Quenched free energy of dimers bound cooperatively to a disordered chain

Dimers cover pairs of neighbouring sites of an infinite chain without overlapping. A step adds a site, with weight v if it is empty or u if a dimer starts there, times x if that dimer touches the one before. Steps are independently of type A with (u, v) = (1, 3) or B with (u, v) = (3, 1), equally likely, and x = 2 throughout. Bound γ = lim ⟨ln Z⟩/N = −βf per step.

Bounds are rounded outwards (lower ones down, upper ones up), and the gaps between them come from the printed numbers.

The state is the last site: empty, a dimer's start or its end. From the old state (row) to the new (column), the transfer matrices are A = [3 1 0; 0 0 1; 3 2 0] and B = [1 3 0; 0 0 1; 1 6 0].

By Jensen, averaging Z itself bounds γ from above: (1/2)A + (1/2)B = [2 2 0; 0 0 1; 2 4 0] has the characteristic polynomial λ³ − 2λ² − 4λ + 4 and top eigenvalue 2.9032, so γ ≤ 1.0659. Multiplying each type's matrix by some c > 0 only adds ⟨ln c⟩ to γ, but can improve this annealed bound (Morita). Annealing shifts the types' frequencies to 0.547 and 0.453, and c = (5, 6) counters that. It gives [21 23 0; 0 0 11; 21 46 0]/2, with eigenvalue 15.8393, and subtracting (1/2) ln 5 + (1/2) ln 6 leaves γ ≤ 1.0619. Such weights on runs of 2, 3 and 4 steps give 1.06133, 1.061167 and 1.061155. From below, ln Z is convex in the entries' logarithms, so each entry may be replaced by its geometric mean: [1.7321 1.7321 0; 0 0 1; 1.7321 3.4641 0] has eigenvalue 2.6176, and γ ≥ 0.9622.

End the product of matrices with the column e = (2, 1, 3), which doesn't change γ. A step M after the k steps W multiplies Z by a weighted mean of the ratios of WMe's components to We's, whatever came earlier. So the mean logarithms of the least and greatest ratio bound γ.
k = 0: Ae = (7, 3, 8): 8/3 to 7/2; Be = (5, 3, 8): 5/2 to 3. So (1/2) ln(8/3) + (1/2) ln(5/2) ≤ γ ≤ (1/2) ln(7/2) + (1/2) ln 3, or 0.948 ≤ γ ≤ 1.176.
k = 1: AAe = (24, 8, 27): 8/3 to 24/7; ABe = (18, 8, 21): 18/7 to 8/3; BAe = (16, 8, 25): 8/3 to 16/5; BBe = (14, 8, 23): 8/3 to 23/8. So (3/4) ln(8/3) + (1/4) ln(18/7) ≤ γ ≤ (1/4) ln(24/7) + (1/4) ln(8/3) + (1/4) ln(16/5) + (1/4) ln(23/8), or 0.971 ≤ γ ≤ 1.109.
k = 2: AAAe = (80, 27, 88): 88/27 to 27/8; AABe = (62, 21, 70): 31/12 to 21/8; ABAe = (56, 25, 64): 64/21 to 25/8; ABBe = (50, 23, 58): 58/21 to 23/8; BAAe = (48, 27, 72): 72/25 to 27/8; BABe = (42, 21, 66): 21/8 to 66/25; BBAe = (40, 25, 64): 64/23 to 25/8; BBBe = (38, 23, 62): 62/23 to 23/8. So 1.037 ≤ γ ≤ 1.095.
k = 3: AAAAe = (267, 88, 294): 88/27 to 147/44; AAABe = (207, 70, 228): 207/80 to 70/27; AABAe = (193, 64, 218): 64/21 to 109/35; AABBe = (173, 58, 196): 58/21 to 14/5; ABAAe = (171, 72, 198): 72/25 to 99/32; ABABe = (147, 66, 168): 21/8 to 66/25; ABBAe = (145, 64, 170): 64/23 to 85/29; ABBBe = (137, 62, 160): 62/23 to 80/29; BAAAe = (161, 88, 242): 88/27 to 121/36; BAABe = (125, 70, 188): 70/27 to 47/18; BABAe = (131, 64, 206): 64/21 to 103/33; BABBe = (119, 58, 188): 58/21 to 94/33; BBAAe = (129, 72, 210): 72/25 to 105/32; BBABe = (105, 66, 168): 21/8 to 66/25; BBBAe = (115, 64, 190): 64/23 to 95/31; BBBBe = (107, 62, 176): 62/23 to 88/31. So 1.037 ≤ γ ≤ 1.075.

Gaps are relative to the plain annealed bound's excess over the last row's midpoint, 0.0048.
k | sequences | γ ≥ | γ ≤ | gap | time
3 | 16 | 1.037 | 1.075 | 792% | <0.01 s
4 | 32 | 1.053 | 1.075 | 458% | <0.01 s
5 | 64 | 1.053 | 1.066 | 271% | <0.01 s
6 | 128 | 1.0583 | 1.0659 | 158% | <0.01 s
7 | 256 | 1.0583 | 1.0629 | 96% | <0.01 s
8 | 512 | 1.0601 | 1.0628 | 56% | <0.01 s
10 | 2,048 | 1.06079 | 1.06172 | 19% | 0.01 s
12 | 8,192 | 1.06101 | 1.06135 | 7.1% | 0.05 s
14 | 32,768 | 1.06109 | 1.06122 | 2.7% | 0.2 s
16 | 131,072 | 1.061126 | 1.061167 | 0.85% | 0.8 s
18 | 524,288 | 1.061136 | 1.061151 | 0.31% | 3 s

The periodic chain AB = [3 9 1; 1 6 0; 3 9 2] grows at 1.0527 per step, below γ. Long pure stretches, with eigenvalues 3.3301 and 2.7734, give 1.1115, above γ.